Delsarte–Yudin bounds for 170 particles on the sphere S⁷ with the Riesz repulsion 1/r^(3/2)

N = 170 classical particles lie on the unit sphere in ℝ⁸, and r is the chord between two. The energy E sums 1/r^(3/2) over all 14365 pairs, and E₀ is its minimum.

Bounds are rounded outwards (lower ones down, upper ones up). Gaps come from the printed bounds, and shares of the gap are rounded so that they add up.

With t = x·y = 1 − r²/2, a pair has f(t) = 1/(2 − 2t)^(3/4). The zonal polynomials of S⁷ are P₁ = t, P₂ = (8t² − 1)/7, P₃ = (10t³ − 3t)/7, P₄ = (40t⁴ − 20t² + 1)/21, P₅ = (56t⁵ − 40t³ + 5t)/21, P₆ = (896t⁶ − 840t⁴ + 180t² − 5)/231, P₇ = (192t⁷ − 224t⁵ + 70t³ − 5t)/33, … By the addition theorem, each structure factor S_k = 1 + (1/85) Σ_pairs P_k(t) is a sum of squares. For h = Σ c_k P_k,
E = 14450 c₀ − 85 h(1) + Σ_pairs (f − h) + 85 Σ_(k≥1) c_k S_k,
so E₀ ≥ 14450 c₀ − 85 h(1) if h ≤ f and c₁, c₂, … ≥ 0.

Where should h touch f? The uniform moments are ⟨t^j⟩ = 0, 1/8, 0, 3/80, 0, 1/64, 0, … If S₁ to S_m vanished, a particle's 169 partners would have Σ t^j = 170⟨t^j⟩ − 1 = −1, 81/4, −1, 43/8, −1, 53/32, −1, … up to j = m. Rule m, the Gauss or Radau quadrature for these sums, puts w partners at each root t of a polynomial. As f's derivatives are nonnegative, its Hermite interpolant there is an h ≤ f. Each has c_k ≥ 0, and proves E₀ ≥ 85 Σ w f. The last column is the rule's own 1 + Σ w P_(m+1)(t), which no real configuration can make negative. All entries are calculated from the unrounded t and w.
m | polynomial | t (w) | f(t) | lower bound | S_(m+1)
1 | 169t + 1 | −0.006 (169) | 0.5920 | 8503 | −23
2 | (t + 1)(96t − 11) | −1 (18.27), 0.115 (150.73) | 0.3536, 0.6514 | 8895 | −24
3 | 92t² + 4t − 11 | −0.368 (80.64), 0.325 (88.36) | 0.4700, 0.7982 | 9216 | −5.5
4 | (t + 1)(110t² − 14t − 11) | −1 (3.38), −0.259 (95.45), 0.386 (70.17) | 0.3536, 0.5003, 0.8575 | 9274.6 | −5.0
5 | 90t³ + 20t² − 23t − 2 | −0.591 (26.93), −0.083 (92.11), 0.452 (49.96) | 0.4197, 0.5600, 0.9335 | 9309.56 | −0.32
6 | (t + 1)(56t³ + 10t² − 14t − 1) | −1 (0.26), −0.565 (29.53), −0.069 (90.47), 0.456 (48.74) | 0.3536, 0.4249, 0.5654, 0.9385 | 9310.80 | 2.3
At m = 7, 8t⁴ + 48t³ + 8t² − 12t − 1 has a root outside (−1, 1). Rule 6 has S₈ = 2.9, S₉ = −0.59, S₁₀ = 0.31, S₁₁ = 1.3, S₁₂ = 1.5.

For an explicit h of degree 6, round the nodes to −1, −0.55, −0.55, −0.05, −0.05, 0.45, 0.45 (doubled where h is tangent). Calculated unrounded and shown to 6 decimals, f's divided differences are
order 0: 0.353553, 0.428034, 0.428034, 0.573239, 0.573239, 0.931012, 0.931012
order 1: 0.165513, 0.207113, 0.290409, 0.409456, 0.715547, 1.269562
order 2: 0.092444, 0.16659, 0.238095, 0.612182, 1.10803
order 3: 0.078048, 0.14301, 0.374087, 0.991695
order 4: 0.068381, 0.231077, 0.617608
order 5: 0.112204, 0.386532
order 6: 0.189191
h = 0.353553 + 0.165513(t + 1) + 0.092444(t + 1)(t + 0.55) + 0.078048(t + 1)(t + 0.55)² + 0.068381(t + 1)(t + 0.55)²(t + 0.05) + 0.112204(t + 1)(t + 0.55)²(t + 0.05)² + 0.189191(t + 1)(t + 0.55)²(t + 0.05)²(t − 0.45)
= 0.594576 + 0.444802t + 0.377943t² + 0.35354t³ + 0.433474t⁴ + 0.443289t⁵ + 0.189191t⁶
= 0.66103 + 0.606275 P₁ + 0.564687 P₂ + 0.469122 P₃ + 0.320692 P₄ + 0.166233 P₅ + 0.048776 P₆.
Here f − h = (t + 1)(t + 0.55)²(t + 0.05)²(t − 0.45)² f⁽⁷⁾(ξ)/5040 ≥ 0, h(1) = 2.836815 and E₀ ≥ 9310.7.

Rule 6 violates S₉ ≥ 0. Linear programs go further, with h ≤ f proved in interval arithmetic.
degree | k > 6 held at S_k ≈ 0 | nearest shells t (w) with w ≥ 0.01, uncertified | lower bound | next S_k ≤ −0.002 (k ≤ 22) | seconds
9 | 9 | −0.532 (28.9), −0.063 (88.93), 0.457 (48.41) | 9311.00 | S₁₀ = −0.13 | 0.06
10 | 9, 10 | −0.503 (25.7), −0.061 (88.09), 0.457 (48.3) | 9311.05 | – | 0.07

The best of 86 numerical descents has, numerically, 170 inequivalent sites, with t from −0.918 to 0.622. Its verified energy gives 9311.05 ≤ E₀ ≤ 9318.75. Random positions average 9573.1, so the correlation energy (the amount that the upper bound saves) is 254.4. Relative to the correlation energy, the gap is 321% at degree 1, 167% at 2, 40% at 3, 17% at 4, 3.6% at 5, 3.1% at 6, 3.0% at 9 and 3.0% at 10.

Of the remaining gap of 7.70, Σ (f − h) supplies 42.2% (all shares are uncertified, and from unrounded values). Here the trial's pairs are assigned to the relaxed optimum's nearest shell in t:
r | partners, relaxed | partners, trial | share of gap
1.042 | 48.3 | 49.45 | 34.6%
1.457 | 88.1 | 85.29 | 7.1%
1.734 | 25.7 | 24.53 | 0.4%
1.840 | 6.87 | 9.62 | 0.1%
2.000 | 0.041 | 0.11 | under 0.1%
The S_k supply 57.8%. Forbidding P_k at degree 10 adds the last column to the relative gap. A 0 means zero within the solvers' tolerance.
k | c_k | relaxed S_k | trial S_k | share of gap | loss
1 | 0.606 | 0 | 3.1×10⁻⁷ | under 0.1% | 1100%
2 | 0.565 | 0 | 9.4×10⁻⁵ | 0.1% | 281%
3 | 0.468 | 0 | 0.00079 | 0.4% | 136%
4 | 0.320 | 0 | 0.0065 | 2.3% | 33%
5 | 0.163 | 0 | 0.058 | 10.5% | 12%
6 | 0.0471 | 0 | 0.66 | 34.4% | 0.093%
7 | 0 | 2.5 | 2.1 | 0% | 0
8 | 0 | 2.5 | 1.5 | 0% | 0
9 | 0.00818 | 0 | 0.62 | 5.6% | 0.099%
10 | 0.00552 | 0 | 0.74 | 4.5% | 0.020%

No slack term can exceed the gap, so a ground state has every r ≥ 0.2 (by interval bounds on the last f − h; the trial's least is 0.869) and S₁ ≤ 7.70/(85c₁) ≤ 0.15, or |Σx| ≤ 5.1.